Landau levels with both Rashba and Dresselhaus coupling

An electron in the continuum plane has H = ½π² + 0.2(σ_xπ_y − σ_yπ_x) + ½(σ_xπ_x − σ_yπ_y), with π = p + 0.25(−y, x) for a field B = 0.5, Pauli matrices σ and ħ = m = e = 1. With n the Landau index, the parity (−1)ⁿσ_z is conserved. Enclose E, the third Landau level of parity +1.

Bounds, including intermediate ones, are rounded outwards (lower ones down, upper ones up). Relative gaps and percentages come from the printed numbers.

The state (n, σ_z) has energy ½(n + ½). The Rashba term joins (n, ↑) to (n + 1, ↓), with the squared element 2·0.5·0.2²(n + 1) = 0.04(n + 1). The Dresselhaus term joins (n, ↓) to (n + 1, ↑), with 0.25(n + 1). The sector is a chain with energies aᵢ and bonds bᵢ from i to i + 1:
i | n, spin | aᵢ | bᵢ²
0 | 0, ↑ | 0.25 | 0.04
1 | 1, ↓ | 0.75 | 0.5
2 | 2, ↑ | 1.25 | 0.12
3 | 3, ↓ | 1.75 | 1
4 | 4, ↑ | 2.25 | 0.2
5 | 5, ↓ | 2.75 | 1.5
6 | 6, ↑ | 3.25 | 0.28
7 | 7, ↓ | 3.75 | 2
8 | 8, ↑ | 4.25 | 0.36
9 | 9, ↓ | 4.75 | 2.5
10 | 10, ↑ | 5.25 | 0.44
11 | 11, ↓ | 5.75 | 3

Cutting the chain gives upper bounds. For lower bounds, Cauchy–Schwarz trades each bond b of the tail for shifts −w and −b²/w of its two sites. If the tail then stays above ε, there are at most as many levels below ε as negative pivots dᵢ = aᵢ − ε − bᵢ²/dᵢ₊₁.

Keep 5 sites, with w alternating between 0.18 and 0.69 from b₄ on. Site 5 becomes 2.75 − 0.69 − 0.2/0.18 ≥ 0.948, and site 6 becomes 3.25 − 0.18 − 1.5/0.69 ≥ 0.896. Every two sites these rise by 0.56 and 0.28. At ε = 0.887:
  d₄ = 1.363 − 0.18 ≈ 1.183
  d₃ = 0.863 − 1/1.183 ≈ 0.0177
  d₂ = 0.363 − 0.12/0.0177 ≈ −6.42
  d₁ = −0.137 + 0.5/6.42 ≈ −0.0591
  d₀ = −0.637 + 0.04/0.0591 ≈ 0.040
With two negative pivots, E ≥ 0.887. The plain cut at ε = 0.950 has
  d₄ = 1.3
  d₃ = 0.8 − 1/1.30 ≈ 0.03077
  d₂ = 0.3 − 0.12/0.03077 ≈ −3.60
  d₁ = −0.2 + 0.5/3.60 ≈ −0.0611
  d₀ = −0.7 + 0.04/0.0611 ≈ −0.045
With three negative pivots, E ≤ 0.950.

Keep 10 sites, with w alternating between 0.59 and 0.11 from b₉ on. Site 10 becomes 5.25 − 0.11 − 2.5/0.59 ≥ 0.9027118, and site 11 becomes 5.75 − 0.59 − 0.44/0.11 ≥ 1.1600000. Every two sites these rise by 0.15 and 0.27. At ε = 0.8915914:
  d₉ = 3.8584086 − 0.59 ≈ 3.2684086
  d₈ = 3.3584086 − 0.36/3.2684086 ≈ 3.248263253
  d₇ = 2.8584086 − 2/3.248263253 ≈ 2.242694957
  d₆ = 2.3584086 − 0.28/2.242694957 ≈ 2.2335588075
  d₅ = 1.8584086 − 1.5/2.2335588075 ≈ 1.1868346101
  d₄ = 1.3584086 − 0.2/1.1868346101 ≈ 1.18989312337
  d₃ = 0.8584086 − 1/1.18989312337 ≈ 0.01799698625
  d₂ = 0.3584086 − 0.12/0.01799698625 ≈ −6.3093745
  d₁ = −0.1415914 + 0.5/6.3093745 ≈ −0.06234424
  d₀ = −0.6415914 + 0.04/0.06234424 ≈ 0.0000076
With two negative pivots, E ≥ 0.8915914. The plain cut at ε = 0.8915941 has
  d₉ = 3.8584059
  d₈ = 3.3584059 − 0.36/3.8584 ≈ 3.265103
  d₇ = 2.8584059 − 2/3.265103 ≈ 2.245868
  d₆ = 2.3584059 − 0.28/2.245868 ≈ 2.2337325
  d₅ = 1.8584059 − 1.5/2.2337325 ≈ 1.18688413
  d₄ = 1.3584059 − 0.2/1.18688413 ≈ 1.189897454
  d₃ = 0.8584059 − 1/1.189897454 ≈ 0.0179973449
  d₂ = 0.3584059 − 0.12/0.0179973449 ≈ −6.3092443
  d₁ = −0.1415941 + 0.5/6.3092443 ≈ −0.062345306
  d₀ = −0.6415941 + 0.04/0.062345306 ≈ −0.0000061
With three negative pivots, E ≤ 0.8915941.

In exact arithmetic, with gaps relative to the cyclotron energy 0.5:
sites | first w | lower | upper | relative gap | seconds
3 | 0.4 | 0.6 | 1.8 | 2.4 | 0.03
4 | 0.86 | 0.87 | 1.50 | 1.3 | 0.03
5 | 0.18 | 0.887 | 0.950 | 0.13 | 0.04
6 | 0.68 | 0.891 | 0.913 | 0.044 | 0.03
8 | 0.62 | 0.89158 | 0.89198 | 8.0e-4 | 0.04
10 | 0.59 | 0.8915914 | 0.8915941 | 5.4e-6 | 0.04
12 | 0.58 | 0.8915914890 | 0.8915914978 | 1.8e-8 | 0.04

The eigenstate's weights on sites 0 to 9 are about 0.01005, 0.10345, 0.00130, 0.48141, 0.34002, 0.04828, 0.01452, 8.1e-4, 1.5e-4 and 5.2e-6 (uncertified). They give ⟨σ_z⟩ ≈ −0.268. Second-order perturbation theory from site 2 gives 1.25 + 0.5/0.5 − 0.12/0.5 ≈ 2.010, which is above the best upper bound by 224% of 0.5.

The first three levels of each parity:
parity | level | lower | upper
+1 | 1 | 0.06809 | 0.06810
+1 | 2 | 0.37646 | 0.37647
+1 | 3 | 0.89159 | 0.89160
−1 | 1 | −0.08486 | −0.08485
−1 | 2 | 0.50613 | 0.50614
−1 | 3 | 1.07637 | 1.07638
The ground level has parity −1, and the first gap lies between 0.15294 and 0.15296.